Quantum Max Cut on a graph with 10 vertices and 19 edges, with weights

On 10 qubits, hᵢⱼ = (1 − SWAPᵢⱼ)/2 projects on a singlet. Bound the top eigenvalue λ of Σ w hᵢⱼ over the 19 edges:
w = 3 on 1–2, 1–5, 6–7, 7–8
w = 2 on 3–4, 4–5, 5–6, 6–9, 9–10
w = 1 on 1–10, 2–3, 2–4, 3–5, 3–7, 4–6, 5–9, 6–10, 8–9, 8–10

Bounds are rounded outwards (lower ones down, upper ones up). Percentages come from the printed bounds, and the share of λ that the matching achieves is rounded down.

Any state's score bounds λ from below. A maximum cut, {1,3,4,6,8,9} | {2,5,7,10}, misses 3–4, 4–6, 6–9, 8–9, and scores 26/2 as a product state. Singlets on the matching 1–2, 3–4, 5–6, 7–8, 9–10 leave 1/4 on the other edges, and score 12 + 20/4 = 17.

From above, a star of d edges has Σh ≤ (d+1)/2, so the positive parts of 2⟨h⟩ − 1 form a fractional matching. Its dual, yᵢ + yⱼ ≥ w with y = 5/2 on {7}, 3/2 on {1,2,3,5,9} and 1/2 on {4,6,8,10}, gives λ ≤ (32 + 12)/2 = 22.

Squares of Hermitian operators are nonnegative, and expand by h² = h and {hᵢⱼ, hᵢₖ} = (hᵢⱼ + hᵢₖ − hⱼₖ)/2. Images are under (1 7)(2 8)(3 10)(4 9)(5 6).
  (5 − 3(h₁,₂ + h₁,₅) − h₁,₁₀)² = 25 − 15(h₁,₂ + h₁,₅) − 6h₁,₁₀ − 4.5h₂,₅ − 1.5(h₂,₁₀ + h₅,₁₀), weight 10, 2 images
  (8 − 5(h₁,₂ + h₁,₅) − h₁,₁₀)² = 64 − 40(h₁,₂ + h₁,₅) − 10h₁,₁₀ − 12.5h₂,₅ − 2.5(h₂,₁₀ + h₅,₁₀), weight 3, 2 images
  (3 − 2(h₂,₃ + h₂,₄ + h₃,₄))² = 9 − 6(h₂,₃ + h₂,₄ + h₃,₄), weight 15, 2 images
  (3 − 2(h₃,₄ + h₃,₅ + h₄,₅))² = 9 − 6(h₃,₄ + h₃,₅ + h₄,₅), weight 15, 2 images
  (3 − 2(h₄,₅ + h₄,₆ + h₅,₆))² = 9 − 6(h₄,₅ + h₄,₆ + h₅,₆), weight 15, 2 images
The weighted sum is ≥ 0, with constant 2×10×25 + 2×3×64 + 2×15×9 + 2×15×9 + 2×15×9 = 1694. Dropping non-edges, each coefficient of −h should reach 90w:
  1–2, 7–8: 10×15 + 3×40 = 270
  1–5, 6–7: 10×15 + 3×40 = 270
  1–10, 3–7: 10×6 + 3×10 = 90
  2–3, 8–10: 15×6 = 90
  2–4, 8–9: 15×6 = 90
  3–4, 9–10: 2×15×6 = 180
  3–5, 6–10: 15×6 = 90
  4–5, 6–9: 2×15×6 = 180
  4–6, 5–9: 15×6 = 90
  5–6: 2×15×6 = 180
So λ ≤ 1694/90 < 18.8223.

Diagonalization certifies 18.09291 ≤ λ ≤ 18.09292. Measured from the lower end, the stars are 22% off and these squares 4.0%. At level k of a hierarchy, a semidefinite program finds the best sum of squares of degree-k polynomials in Paulis or swaps:
  Pauli level 1 (25 moments): λ ≤ 25.2501, 40% off
  swap level 1 (355 moments): λ ≤ 18.3365, 1.3% off
  Pauli level 2 (355 moments, 0.1 s): λ ≤ 18.1579, 0.36% off
  swap level 1 plus products of two edges (1725 moments, 4 s): λ ≤ 18.09292, <0.001% off

Uncertified ⟨h⟩ at swap level 1 (in brackets, the top eigenstate), for one edge of each symmetry class: 0.81 (0.84) on 1–2, 0.65 (0.62) on 1–5, 0.44 (0.39) on 1–10, 0.36 (0.35) on 2–3, 0.32 (0.21) on 2–4, 0.79 (0.91) on 3–4, 0.28 (0.35) on 3–5, 0.42 (0.21) on 4–5, 0.43 (0.44) on 4–6, 0.57 (0.69) on 5–6. The relaxation puts 4.045 on the 10 pairs within {1…5}, where a total spin ≥ 1/2 allows (5 − 1)(5 + 3)/8 = 4. That constraint with its symmetry images gives 18.2986, closing 16% of the gap.

Total spin 5 scores 0. For each lower total spin S, the top eigenvalue, and its bound from swap level 1 with ⟨hS²⟩ = S(S+1)⟨h⟩ imposed:
  S = 4, irrep [9,1], dimension 10 − 1 = 9: x/2 ≈ 6.626, where x⁴ − 26x³ + 215x² − 658x + 630 = 0; bound 6.627
  S = 3, irrep [8,2], dimension 45 − 10 = 35: 12.008; bound 12.189
  S = 2, irrep [7,3], dimension 120 − 45 = 75: 15.054; bound 15.690
  S = 1, irrep [6,4], dimension 210 − 120 = 90: 17.643; bound 17.874
  S = 0, irrep [5,5], dimension 252 − 210 = 42: 18.093; bound 18.268
Only S = 0 has a bound reaching λ.

By the printed squares alone, the matching achieves 17/18.8223 ≥ 90.3% of λ.